The minimal polynomial of five Pauli strings on two qubits

Each site has a spin ½ with Pauli matrices X, Y, Z, and a string is a product of these. Without writing a matrix, find the lowest eigenvalue E₀ of
  (a) H = −Y₁ + X₁X₂ + Z₁X₂ − X₁Z₂ + X₁Y₂
  (b) H = Y₁ − 2X₁X₂ + Z₁X₂ − 2X₁Z₂ − 3X₁Y₂
  (c) H = −2Y₁ − 2X₁X₂ − Z₁X₂ − 2X₁Z₂ − 2X₁Y₂
  (d) H = Y₁ + X₁X₂ − Z₁X₂ − 2X₁Z₂ + 2X₁Y₂

Bounds are rounded outwards (lower ones down, upper ones up). Percentages come from the rounded numbers as printed, and are rounded up.

(a) In H², only commuting pairs leave cross terms:
  2(Z₁X₂)(−X₁Z₂) = −2Y₁Y₂
  2(Z₁X₂)(X₁Y₂) = −2Y₁Z₂
Multiplying on,
  H² = 5 − 2Y₁Y₂ − 2Y₁Z₂
  H³ = −5Y₁ + 5X₁X₂ + 9Z₁X₂ − 7X₁Z₂ + 7X₁Y₂ + 2Y₂ + 2Z₁Z₂ + 2Z₂ − 2Z₁Y₂
  H⁴ = 33 − 20Y₁Y₂ − 20Y₁Z₂

Try H⁴ = a + bH + cH² + dH³. Four of the coefficients require
  Y₁Y₂: −2c = −20
  Y₂: 2d = 0
  constant: a + 5c = 33
  Y₁: −b − 5d = 0
The only solution is a = −17, b = 0, c = 10, d = 0, and it fits every string. No lower degree works, so the eigenvalues are exactly the roots of x⁴ − 10x² + 17. The largest x² is 5 + 2√2 ≈ 7.8284, so E₀ = −√(5 + 2√2).

For comparison, take the state (unnormalized, with Z = 1 on ↑):
  4|↑↑⟩ − 7|↑↓⟩ + (5 − 3i)|↓↑⟩ + (3 − 5i)|↓↓⟩ on sites 1 and 2, with ⟨Y₁⟩ = 46/133, ⟨X₁X₂⟩ = −46/133, ⟨X₁Y₂⟩ = −82/133, ⟨X₁Z₂⟩ = 82/133, ⟨Z₁X₂⟩ = −116/133
This gives ⟨H⟩ = −46/133 − 46/133 − 116/133 − 82/133 − 82/133 = −372/133 ≤ −2.7969. So −2.798 ≤ E₀ ≤ −2.7979, and that state misses at most 0.040% of E₀.

(b) The cross terms are
  2(Z₁X₂)(−2X₁Z₂) = −4Y₁Y₂
  2(Z₁X₂)(−3X₁Y₂) = 6Y₁Z₂
Multiplying on,
  H² = 19 − 4Y₁Y₂ + 6Y₁Z₂
  H³ = 19Y₁ − 38X₁X₂ + 45Z₁X₂ − 42X₁Z₂ − 63X₁Y₂ − 4Y₂ − 8Z₁Z₂ + 6Z₂ − 12Z₁Y₂
  H⁴ = 413 − 152Y₁Y₂ + 228Y₁Z₂

Try H⁴ = a + bH + cH² + dH³. Four of the coefficients require
  Y₁Y₂: −4c = −152
  Y₂: −4d = 0
  constant: a + 19c = 413
  Y₁: b + 19d = 0
The only solution is a = −309, b = 0, c = 38, d = 0, which fits every string and gives x⁴ − 38x² + 309. The largest x² is 19 + 2√13 ≈ 26.2111, so E₀ = −√(19 + 2√13).

For comparison, take the state:
  (4 − 3i)|↑↑⟩ + (−2 + 4i)|↑↓⟩ + (4 + i)|↓↑⟩ + 6|↓↓⟩ on sites 1 and 2, with ⟨Y₁⟩ = −8/49, ⟨X₁X₂⟩ = 20/49, ⟨X₁Y₂⟩ = 36/49, ⟨X₁Z₂⟩ = 25/49, ⟨Z₁X₂⟩ = −44/49
This gives ⟨H⟩ = −8/49 − 2·(20/49) − 44/49 − 2·(25/49) − 3·(36/49) = −250/49 ≤ −5.1020. So −5.1197 ≤ E₀ ≤ −5.1196, and that state misses at most 0.35% of E₀.

(c) The cross terms are
  2(−Z₁X₂)(−2X₁Z₂) = 4Y₁Y₂
  2(−Z₁X₂)(−2X₁Y₂) = −4Y₁Z₂
Multiplying on,
  H² = 17 + 4Y₁Y₂ − 4Y₁Z₂
  H³ = −34Y₁ − 34X₁X₂ − 33Z₁X₂ − 38X₁Z₂ − 38X₁Y₂ − 8Y₂ + 8Z₁Z₂ + 8Z₂ + 8Z₁Y₂
  H⁴ = 321 + 136Y₁Y₂ − 136Y₁Z₂

Try H⁴ = a + bH + cH² + dH³. Four of the coefficients require
  Y₁Y₂: 4c = 136
  Y₂: −8d = 0
  constant: a + 17c = 321
  Y₁: −2b − 34d = 0
The only solution is a = −257, b = 0, c = 34, d = 0, which fits every string and gives x⁴ − 34x² + 257. The largest x² is 17 + 4√2 ≈ 22.6569, so E₀ = −√(17 + 4√2).

For comparison, take the state:
  3|↑↑⟩ + 6|↑↓⟩ + (4 − 2i)|↓↑⟩ + (−2 + 4i)|↓↓⟩ on sites 1 and 2, with ⟨Y₁⟩ = ⟨X₁X₂⟩ = 36/85, ⟨X₁Y₂⟩ = ⟨X₁Z₂⟩ = 48/85, ⟨Z₁X₂⟩ = 4/5
This gives ⟨H⟩ = −2·(36/85) − 2·(36/85) − 4/5 − 2·(48/85) − 2·(48/85) = −404/85 ≤ −4.7529. So −4.76 ≤ E₀ ≤ −4.7599, and that state misses at most 0.15% of E₀.

(d) The cross terms are
  2(−Z₁X₂)(−2X₁Z₂) = 4Y₁Y₂
  2(−Z₁X₂)(2X₁Y₂) = 4Y₁Z₂
Multiplying on,
  H² = 11 + 4Y₁Y₂ + 4Y₁Z₂
  H³ = 11Y₁ + 11X₁X₂ − 27Z₁X₂ − 26X₁Z₂ + 26X₁Y₂ + 4Y₂ − 4Z₁Z₂ + 4Z₂ + 4Z₁Y₂
  H⁴ = 153 + 88Y₁Y₂ + 88Y₁Z₂

Try H⁴ = a + bH + cH² + dH³. Four of the coefficients require
  Y₁Y₂: 4c = 88
  Y₂: 4d = 0
  constant: a + 11c = 153
  Y₁: b + 11d = 0
The only solution is a = −89, b = 0, c = 22, d = 0, which fits every string and gives x⁴ − 22x² + 89. The largest x² is 11 + 4√2 ≈ 16.6569, so E₀ = −√(11 + 4√2).

For comparison, take the state:
  (3 − 2i)|↑↑⟩ + (2 − 3i)|↑↓⟩ + 3|↓↑⟩ − 4|↓↓⟩ on sites 1 and 2, with ⟨Y₁⟩ = ⟨X₁X₂⟩ = −4/17, ⟨X₁Y₂⟩ = −2/3, ⟨X₁Z₂⟩ = 2/3, ⟨Z₁X₂⟩ = 16/17
This gives ⟨H⟩ = −4/17 − 4/17 − 16/17 − 2·(2/3) + 2·(−2/3) = −208/51 ≤ −4.0784. So −4.0813 ≤ E₀ ≤ −4.0812, and that state misses at most 0.072% of E₀.